Energy bounds for the spin-½ Heisenberg–Ising chain with bonds from the substitution A → ABAB, B → A

An infinite chain has spins Sₙ of length ½ (ħ = 1). A bond of type A adds Sₙ·Sₙ₊₁ to H, and one of type B adds 0.75 SᶻₙSᶻₙ₊₁. The letters are those of the infinite word that A → ABAB, B → A generates. Bound the ground-state energy per site, e.

Bounds are rounded outwards (lower ones down, upper ones up). Gaps come from the printed bounds.

The word begins ABABAABABAABABABABAABABA. The letter counts transform by [[2, 1], [2, 0]], with leading eigenvalue 1 + √3, so A and B have frequencies √3/3 and (3 − √3)/3. Counting longer words in the substituted ones gives theirs likewise. Share each term equally among the windows of three spins that hold it. H is the sum of the windows' operators, so e is at least the mean of their lowest levels.

bonds | frequency | operator | lowest level
AA | (−3 + 2√3)/3 | 0.5 S₁·S₂ + 0.5 S₂·S₃ | −0.5
AB | (3 − √3)/3 | 0.5 S₁·S₂ + 0.375 Sᶻ₂Sᶻ₃ | −(4 + √73)/32 ≈ −0.3920
BA | (3 − √3)/3 | 0.375 Sᶻ₁Sᶻ₂ + 0.5 S₂·S₃ | −(4 + √73)/32 ≈ −0.3920

So e ≥ −0.4088.

On four spins equal shares give −0.4094. Shares may depend on the word, if they still add up along the chain. These optimized and rounded ones do better:

bonds | frequency | operator | lowest level
AAB | (−3 + 2√3)/3 | 0.4 S₁·S₂ + 0.6 S₂·S₃ + 0.35 Sᶻ₃Sᶻ₄ | −0.5634
ABA | (3 − √3)/3 | 0 | 0
BAA | (−3 + 2√3)/3 | 0.4 Sᶻ₁Sᶻ₂ + 0.6 S₂·S₃ + 0.4 S₃·S₄ | −0.5715
BAB | 2 − √3 | 0.4 Sᶻ₁Sᶻ₂ + S₂·S₃ + 0.35 Sᶻ₃Sᶻ₄ | −(4 + √73)/16 ≈ −0.7840

So e ≥ −0.3857.

On five spins equal shares give −0.3944. These optimized and rounded ones do better:

bonds | frequency | operator | lowest level
AABA | (−3 + 2√3)/3 | 0.4 S₁·S₂ + 0.55 S₂·S₃ + 0.35 Sᶻ₃Sᶻ₄ + 0.05 S₄·S₅ | −0.5552
ABAA | (−3 + 2√3)/3 | 0.05 S₁·S₂ + 0.4 Sᶻ₂Sᶻ₃ + 0.55 S₃·S₄ + 0.4 S₄·S₅ | −0.5631
ABAB | 2 − √3 | 0.05 S₁·S₂ + 0.25 Sᶻ₂Sᶻ₃ + 0.45 S₃·S₄ + 0.15 Sᶻ₄Sᶻ₅ | −0.3875
BAAB | (−3 + 2√3)/3 | 0 | 0
BABA | 2 − √3 | 0.15 Sᶻ₁Sᶻ₂ + 0.45 S₂·S₃ + 0.2 Sᶻ₃Sᶻ₄ + 0.05 S₄·S₅ | −0.3842

So e ≥ −0.3798.

From above, cut the chain into blocks in symmetrized ground states, so that cut bonds average to zero. For example, open blocks have ground energies −0.750 for A, −0.188 for B, −1.139 for AAB, −1.517 for ABA and −0.875 for BAB. Optimized cuts give e ≤ −0.316 for blocks of up to 2 spins, −0.356 for 4, −0.3603 for 6, −0.3636 for 8, −0.3644 for 10, −0.3654 for 12 and −0.3658 for 14. With up to six, the main blocks are ABAA (49% of the spins), AABA (28%) and ABABA (17%). After 7 substitutions A and B become blocks of 1552 and 568 spins that tile the chain with the frequencies of A and B. On them, matrix-product states of bond dimension 16 have energies of at most −571.40 and −208.85, so the mean energy over the mean length gives e ≤ −0.3680.

In the optimized lower bounds below, each window may pass to the next any operator on their common spins, which can beat the shares printed above. A gap is the distance to −0.3680, as a fraction of |e| ≈ 0.3680.

spins | words | equal shares | gap | optimized | gap | time
3 | 3 | −0.4088 | 11% | −0.4088 | 11% | 0.07 s
4 | 4 | −0.4094 | 11% | −0.385 | 4.6% | 0.1 s
5 | 5 | −0.3944 | 7.2% | −0.3763 | 2.3% | 0.3 s
6 | 6 | −0.392 | 6.5% | −0.3711 | 0.84% | 0.6 s
7 | 7 | −0.387 | 5.2% | −0.3696 | 0.43% | 7 s

Hence −0.3696 ≤ e ≤ −0.3680. The lower bound comes from the optimized windows of seven spins in this table, by a separate certificate that is not printed.